A Delsarte–Yudin test of the axes through a Reed–Solomon code of length 9 and dimension 2 over GF(8) as a ground state of 1/r on ℝP⁶²

N = 64 undirected axes in ℝ⁶³ act as classical particles. Two at an angle θ have the distance r = sin θ. The energy E sums 1/r over all 2016 pairs, and E₀ is its minimum. The candidate is the axes through the values of all polynomials of degree below 2 over GF(8) at 8 fixed points, followed by the coefficient of degree 1, with each symbol replaced by a vertex of a regular simplex in ℝ⁷ centred at 0 and the whole vector normalized.

Bounds are rounded outwards (lower ones down, upper ones up).

Words that differ in w places have the inner product 1 − (8/63)w. Any 2 symbols determine a word, so inclusion–exclusion counts its partners as 63 at w = 8. For axes these inner products are squared.

With t = cos²θ, a pair has f(t) = 1/(1 − t)^(1/2). The zonal polynomials of ℝP⁶² are P₁ = (63t − 1)/62, P₂ = (4355t² − 390t + 3)/3968, P₃ = (109411t³ − 23115t² + 1005t − 5)/87296, … Decimals are calculated from unrounded values, and then rounded.
t | partners n | f | P₁ | P₂ | P₃
1/3969 | 63 | 1.00012600013 | −1/63 | 0.00073135 | −5.4393×10⁻⁵
So E/N = ½ Σ n f = 31.503969004. The candidate's structure factors S_k = 1 + Σ n P_k are S₁ = 0, S₂ = 261568/250047, S₃ = 0.99657, so it's a 1-design. Any configuration's S_k are sums of squares, and for h = Σ c_k P_k,
2E/N = 64c₀ − h(1) + Σ n (f − h) + Σ_(k≥1) c_k S_k.
A bound needs h ≤ f and c₁, c₂, … ≥ 0.

Equality needs h to touch f at the candidate's value of t, tangentially. That takes degree 1, which the design's strength covers. At t = 1/3969, f = 1.00012600013 and f′ = 0.500189024005, so the tangent is h = 1.0079394845 + 0.492249515687 P₁. The slack f − h = (t − 1/3969)² f⁽²⁾(ξ)/2 is nonnegative, like every derivative of f.

Hence E₀/N ≥ (64c₀ − h(1))/2 ≈ (64 × 1.0079394845 − 1.50018900019)/2. Both slack sums vanish exactly on the candidate, so it is a ground state, and 31.503969 ≤ E₀/N ≤ 31.503970. Newton's products have no negative coefficient on P₁, P₂, …, so the proof works for every f with nonnegative derivatives: the candidate is universally optimal in Cohn and Kumar's sense.